Two unequal rooms joined by one door

The hard box 0 < x < 5, 0 < y < 3 has a thin hard wall at x = 4, open for 1 < y < 2. Bound the lowest levels of the continuum −∇².

Bounds, including those on the lowest level's shift, are rounded outwards (lower ones down, upper ones up). Gaps, percentages and the shift come from the printed numbers.

Without the wall, the first levels are 34π²/225 = 1.491 and 61π²/225 = 2.676. With the door shut, the first is 25π²/144 = 1.713473. At energy E, the mode sin qy with q = mπ/3 has κ = √(q² − E), and with unit value at the wall and zero at both ends, its slope drops there by D = κ(coth 4κ + coth κ).

Weinstein's method lowers the levels by relaxing ψ = 0 on the wall to the single condition ∫gψ dy = 0. Take g = 1 on (0, 0.75), 4 on (0.75, 1), 4 on (2, 2.25) and 1 on (2.25, 3), so that G = ∫g sin qy dy = [1 + 3 cos(3q/4) − 4 cos(q) + 4 cos(2q) − 3 cos(9q/4) − cos(3q)]/q. At E = 1.66:

m | κ | D | G | G²/D ≤
1 | 0.7505846i | −4.5504 | 2.1416 | −1.007
3 | 2.865 | 5.749 | 1.833 | 0.585
5 | 5.075 | 10.15 | −1.1923 | 0.141
7 | 7.216 | 14.43 | 0.306 | 0.007
9 | 9.336 | 18.67 | 1.511 | 0.123
11 | 11.447 | 22.89 | −0.542 | 0.013
13 | 13.55 | 27.10 | −0.459 | 0.008
15 | 15.655 | 31.31 | 0.907 | 0.027
17 | 17.756 | 35.51 | 0.126 | 0.001
19 | 19.855 | 39.71 | −0.314 | 0.003

The modes that the table skips have G = 0. The later terms add at most 0.011, for a total of at most −0.088. A negative total means that the constraint removes the one level below E, so λ₁ ≥ 1.66. From above, let ψ solve −∇²ψ = Eψ in each room. Across the door it is piecewise linear, with 0 at the ends and 1 at 1.5. Its transform is F = [−2 sin(q) + 4 sin(3q/2) − 2 sin(2q)]/q². At E = 1.69:

m | κ | D | F | F²D ≤
1 | 0.77031i | −11.954 | 0.4887 | −2.854
3 | 2.860 | 5.739 | −0.4053 | 0.943
5 | 5.072 | 10.14 | 0.2723 | 0.752
7 | 7.214 | 14.43 | −0.139 | 0.279
9 | 9.335 | 18.67 | 0.045 | 0.038
11 | 11.446 | 22.89 | −0.004 | 0.001
13 | 13.55 | 27.10 | 0.003 | 0.001
15 | 15.654 | 31.31 | −0.016 | 0.009
17 | 17.755 | 35.51 | 0.0236 | 0.020
19 | 19.854 | 39.71 | −0.019 | 0.015

The modes that the table skips have F = 0. The later terms add at most 0.021, for a total of at most −0.775. This has the sign of ∫|∇ψ|² − Eψ², so λ₁ ≤ 1.69. With several functions of each kind the sums become matrices, whose negative eigenvalues count the levels. The first row below starts afresh, with a constant g on each piece of wall and a single hat function in each door, and later rows subdivide these, most finely near the wall's tips.

functions g, ψ | λ₁ | λ₂ | λ₃ | λ₄ | λ₁'s gap/shift | time
2, 1 | 1.641 to 1.683 | 3.21 to 3.43 | 4.990 to 5.004 | 5.44 to 6.19 | 97% | 70 ms
6, 3 | 1.664 to 1.676 | 3.335 to 3.390 | 4.996 to 5.000 | 5.85 to 6.06 | 28% | 90 ms
12, 7 | 1.6689 to 1.6717 | 3.356 to 3.370 | 4.997 to 4.999 | 5.933 to 5.984 | 6.5% | 0.1 s
26, 17 | 1.67014 to 1.67036 | 3.362 to 3.364 | 4.998 to 4.999 | 5.956 to 5.961 | 0.51% | 0.2 s

The shift of λ₁ from the shut room is 0.04311 to 0.04334, and the table divides by the first. That is 19% of what removing the wall would give, with 33% of it open.